The magnetization curve of the spin-(½, 1, ½) Heisenberg strip of corner-sharing triangles with pendant spins

Each cell n ∈ ℤ has spins aₙ, bₙ and cₙ of lengths ½, 1 and ½ (ħ = 1), and

H = H₀ − h Sᶻ_total, with H₀ = Σₙ [aₙ·bₙ + bₙ·aₙ₊₁ + 1.5 (aₙ·aₙ₊₁ + bₙ·cₙ)].

Bound M, the ground state's Sᶻ per cell, for h ≥ 0.

Bounds on energies, M and h are rounded outwards (lower ones down, upper ones up). Widths come from the printed bounds.

Let e(h) be the ground-state energy per cell. At h = 2, the translates of

K = a₁·b₁ + b₁·a₂ + 1.5 a₁·a₂ + 1.5 b₁·c₁ − aᶻ₁ − aᶻ₂ − 2 bᶻ₁ − 2 cᶻ₁

add up to H. The lowest sectors of K begin at −2.305 for total Sᶻ = −½ (7 states), −3.625 for ½ (7), −3.375 for 3/2 (4) and −1.875 for 5/2 (1). So e(2) ≥ −3.625.

Below, L ≤ e comes in the same way from clusters of up to ten spins, with optimized weights. These are separate certificates, which are not printed, and L(2) = −3.356 improves on the bound from K. A matrix-product state with ⟨H₀⟩ ≤ ε and magnetization m (both rounded safely) gives e ≤ U = ε − hm, rounded up. Reversing all spins shows that M ≥ 0 for h > 0. A ground state at h is a trial state at h′, so (h′ − h)M ≤ U(h) − L(h′), and the best h′ on each side gives the last column. A cluster certificate proves M = 2 for h > 5.001.

h | ε | m | U | L | proved M
0 | −2.5547 | 0 | −2.5547 | −2.566 | within ±0.15
0.4 | −2.4782 | 0.25 | −2.5782 | −2.613 | 0.03 to 0.46
0.8 | −2.3824 | 0.4106 | −2.7108 | −2.759 | 0.24 to 0.54
1.2 | −2.2974 | 0.5 | −2.8974 | −2.953 | 0.35 to 0.58
1.6 | −2.2974 | 0.5 | −3.0974 | −3.151 | 0.42 to 0.65
2 | −2.1507 | 0.5777 | −3.3061 | −3.356 | 0.45 to 0.93
2.4 | −0.0647 | 1.4795 | −3.6155 | −3.676 | 0.64 to 1.57
2.8 | −0.0154 | 1.5 | −4.2154 | −4.27 | 1.34 to 1.61
3.2 | 0.1451 | 1.5529 | −4.8241 | −4.874 | 1.43 to 1.66
3.6 | 0.3226 | 1.6052 | −5.4561 | −5.496 | 1.48 to 1.72
4 | 0.5363 | 1.6613 | −6.1089 | −6.145 | 1.54 to 1.78
4.4 | 0.8253 | 1.73 | −6.7867 | −6.82501 | 1.61 to 1.85
4.8 | 1.311 | 1.8351 | −7.4974 | −7.52501 | 1.69 to 1.95
5.2 | 2.125 | 2 | −8.275 | −8.275 | 2

The trial states stay at m ≈ 1/2 (1/4 of saturation) from h = 1.2 to 1.6, but with U − L up to 0.0556 there, M is held only loosely. The trial state at h = 1.2 has, averaged over n, ⟨aᶻₙ⟩ = 0.030, ⟨bᶻₙ⟩ = 0.563, ⟨cᶻₙ⟩ = −0.094, ⟨aₙ·bₙ⟩ = −0.175, ⟨bₙ·aₙ₊₁⟩ = −0.175, ⟨aₙ·aₙ₊₁⟩ = −0.340 and ⟨bₙ·cₙ⟩ = −0.959.

At h = 1.6, the rows 0.8 and 2 give (−2.759 + 3.0974)/0.8 ≤ M ≤ (−3.0974 + 3.356)/0.4. That interval depends on the cluster (a run of sites in the order a₁, b₁, c₁, a₂, …) as follows.

best of up to three clusters of each length, by the sum of both L | L(0.8) | L(2) | M(1.6) | width, as a part of saturation | time
a₁…a₂ | −3.02501 | −3.625 | 0.09 to 1.32 | 62% | 0.04 s
c₁…a₃ | −3.02501 | −3.62501 | 0.09 to 1.32 | 62% | 0.07 s
a₁…c₂ | −3.02501 | −3.62501 | 0.09 to 1.32 | 62% | 0.1 s
a₁…a₃ | −2.794 | −3.399 | 0.37 to 0.76 | 20% | 0.2 s
c₁…a₄ | −2.794 | −3.399 | 0.37 to 0.76 | 20% | 0.7 s
a₁…c₃ | −2.794 | −3.399 | 0.37 to 0.76 | 20% | 2 s
first table (up to 10 spins) | −2.759 | −3.356 | 0.42 to 0.65 | 12% | 3 s

The rounded table can't prove an exactly flat plateau, but it limits how wide one can be. A state of magnetization M has ⟨H₀⟩ ≥ L + hM for every row of the first table. To be a ground state it must lie at or below every trial energy, which is possible only between the fields listed here for chosen values of M.

M | ⟨H₀⟩ ≥ | lowest h | highest h
0 | −2.566 | 0 | (−2.4782 + 2.566)/0.25 ≤ 0.36
1/2 | −2.351 | (−2.351 + 2.4782)/(0.5 − 0.25) ≥ 0.50 | (−0.0647 + 2.351)/(1.4795 − 0.5) ≤ 2.34
1 | −1.276 | (−1.276 + 2.1507)/(1 − 0.5777) ≥ 2.07 | (−0.0154 + 1.276)/(1.5 − 1) ≤ 2.53